A correlation in the Blume–Capel model on the cubic net of linked octahedra

The infinite cubic net of linked octahedra has sites A to F in each cell (x,y,z). The bonds are A–B, A–C, A–D, A–E, A–F(0,0,−1), B–C, B–D, B–E(0,−1,0), B–F, C–D(−1,0,0), C–E, C–F, D–E, D–F, E–F and their translates, where a bare letter means cell 0. Each site has a spin σ = +1, 0 or −1. The Boltzmann weight has a factor (3/4)^(σᵢσⱼ) for each bond. Bound ⟨σᵢσⱼ⟩ on sites D and F, averaged over the lattice's symmetries, in any periodic Gibbs state.

Bounds are rounded outwards (lower ones down, upper ones up), and the gaps between them come from the printed numbers.

Averaging over lattice symmetries and reversing all spins keeps a state Gibbs. In a Gibbs state any finite set of free sites has Boltzmann probabilities given its boundary (the Dobrushin–Lanford–Ruelle equations), but the boundary's distribution is unknown. So any quantity's average lies between its least and greatest conditional mean, and terms that average to zero by symmetry may be added to it first. The tables give these conditional means, with one boundary state for each distinct row of means, and in each ⟨X⟩ is the wanted average.

Let site 0 = A be free, with the boundary 1 = B, 2 = C, 3 = D, 4 = E, 5 = F(0,0,−1). Take X = (σ₀σ₁ + σ₀σ₂ + σ₀σ₃ + σ₀σ₄)/4, Y = (σ₁σ₂ + σ₁σ₃ + σ₂σ₄ + σ₃σ₄)/4, V = σ₀² and W = (σ₁² + σ₂² + σ₃² + σ₄² + σ₅²)/5. By symmetry ⟨X⟩ = ⟨Y⟩ and ⟨V⟩ = ⟨W⟩.
boundary | odds +:0:− | X | Y | V | W | X − (5/19)(X − Y) − (7/26)(V − W) | X − (1/4)(X − Y)
+++++ | 59049:248832:1048576 | −0.729 | 1 | 0.817 | 1 | −0.225 | −0.297
++++0 | 6561:20736:65536 | −0.635 | 1 | 0.777 | 4/5 | −0.199 | −0.226
++++− | 729:1728:4096 | −0.5138 | 1 | 0.7363 | 1 | −0.044 | −0.135
+++0+ | 6561:20736:65536 | −0.476 | 1/2 | 0.777 | 4/5 | −0.213 | −0.232
+++00 | 729:1728:4096 | −0.385 | 1/2 | 0.736 | 3/5 | −0.189 | −0.164
+++0− | 81:144:256 | −0.273 | 1/2 | 337/481 | 4/5 | −0.043 | −0.080
+++−+ | 729:1728:4096 | −0.257 | 0 | 0.736 | 1 | −0.118 | −0.193
+++−0 | 81:144:256 | −0.1819 | 0 | 337/481 | 4/5 | −0.107 | −0.136
+++−− | 9:12:16 | −7/74 | 0 | 25/37 | 1 | 0.018 | −0.071
++00+ | 729:1728:4096 | −0.257 | 1/4 | 0.736 | 3/5 | −0.160 | −0.130
++000 | 81:144:256 | −0.182 | 1/4 | 337/481 | 2/5 | −0.149 | −0.074
++00− | 9:12:16 | −7/74 | 1/4 | 25/37 | 3/5 | −0.024 | −0.008
++0−+ | 81:144:256 | −0.091 | 0 | 337/481 | 4/5 | −0.040 | −0.068
++0−0 | 9:12:16 | −7/148 | 0 | 25/37 | 3/5 | −0.055 | −0.035
++0−− | 1:1:1 | 0 | 0 | 2/3 | 4/5 | 0.036 | 0
++−−+ | 9:12:16 | 0 | 0 | 25/37 | 1 | 0.087 | 0
+00++ | 729:1728:4096 | −0.257 | 0 | 0.736 | 3/5 | −0.226 | −0.193
+00+0 | 81:144:256 | −0.1819 | 0 | 337/481 | 2/5 | −0.215 | −0.136
+00+− | 9:12:16 | −7/74 | 0 | 25/37 | 3/5 | −0.090 | −0.071
+000+ | 81:144:256 | −0.091 | 0 | 337/481 | 2/5 | −0.148 | −0.068
+0000 | 9:12:16 | −7/148 | 0 | 25/37 | 1/5 | −0.163 | −0.035
+000− | 1:1:1 | 0 | 0 | 2/3 | 2/5 | −0.072 | 0
+00−+ | 9:12:16 | 0 | 0 | 25/37 | 3/5 | −0.020 | 0
+0−++ | 81:144:256 | −0.091 | −1/2 | 337/481 | 4/5 | −0.172 | −0.193
+0−+0 | 9:12:16 | −7/148 | −1/2 | 25/37 | 3/5 | −0.187 | −0.160
+0−+− | 1:1:1 | 0 | −1/2 | 2/3 | 4/5 | −0.096 | −0.125
+0−0+ | 9:12:16 | 0 | −1/4 | 25/37 | 3/5 | −0.086 | −0.063
+0−00 | 1:1:1 | 0 | −1/4 | 2/3 | 2/5 | −0.138 | −0.063
+−−++ | 9:12:16 | 0 | −1 | 25/37 | 1 | −0.176 | −0.250
+−−+0 | 1:1:1 | 0 | −1 | 2/3 | 4/5 | −842/3705 | −0.250
0000+ | 9:12:16 | 0 | 0 | 25/37 | 1/5 | −0.128 | 0
00000 | 1:1:1 | 0 | 0 | 2/3 | 0 | −0.179 | 0
X − (5/19)(X − Y) − (7/26)(V − W) is least at +−−+0, so ⟨X⟩ ≥ −842/3705. X − (1/4)(X − Y) is greatest at ++0−−, ++−−+ and four other rows, so ⟨X⟩ ≤ 0.

Using every such identity gives a linear program for the boundary states' probabilities. Each row below adds one set of free sites, which replaces any that it contains. Gaps are relative to |⟨σᵢσⱼ⟩|, which is 0.102 at the last row's midpoint.
region added | unknowns | ⟨σᵢσⱼ⟩ ≥ | ⟨σᵢσⱼ⟩ ≤ | gap | time
each single site | 34 | −0.203 | 0.000 | 199% | 0.01 s
A, B | 140 | −0.131 | −0.071 | 59% | 0.03 s
F(0,0,−1), A | 439 | −0.131 | −0.071 | 59% | 0.1 s
A, B, C | 384 | −0.131 | −0.071 | 59% | 0.1 s
A, B, E | 548 | −0.113 | −0.090 | 23% | 0.6 s
A, B, C, D | 439 | −0.113 | −0.090 | 23% | 0.5 s
A, B, C, D, E | 396 | −0.113 | −0.090 | 23% | 0.8 s
A, B, C, D, E, F | 331 | −0.113 | −0.090 | 23% | 0.4 s

In row 2, the range is [−0.266, 0.270] from one region and its own symmetries alone, [−0.225, 0.164] with identities between single sites and [−0.131, −0.071] with those between pairs. With the weight (3/4)^(σᵢσⱼ) changed to w^(σᵢσⱼ), row 2 gives [−0.306, −0.118] at w = 2/5, [−0.223, −0.094] at w = 3/5, [−0.083, −0.053] at w = 5/6 and [−0.043, −0.033] at w = 10/11.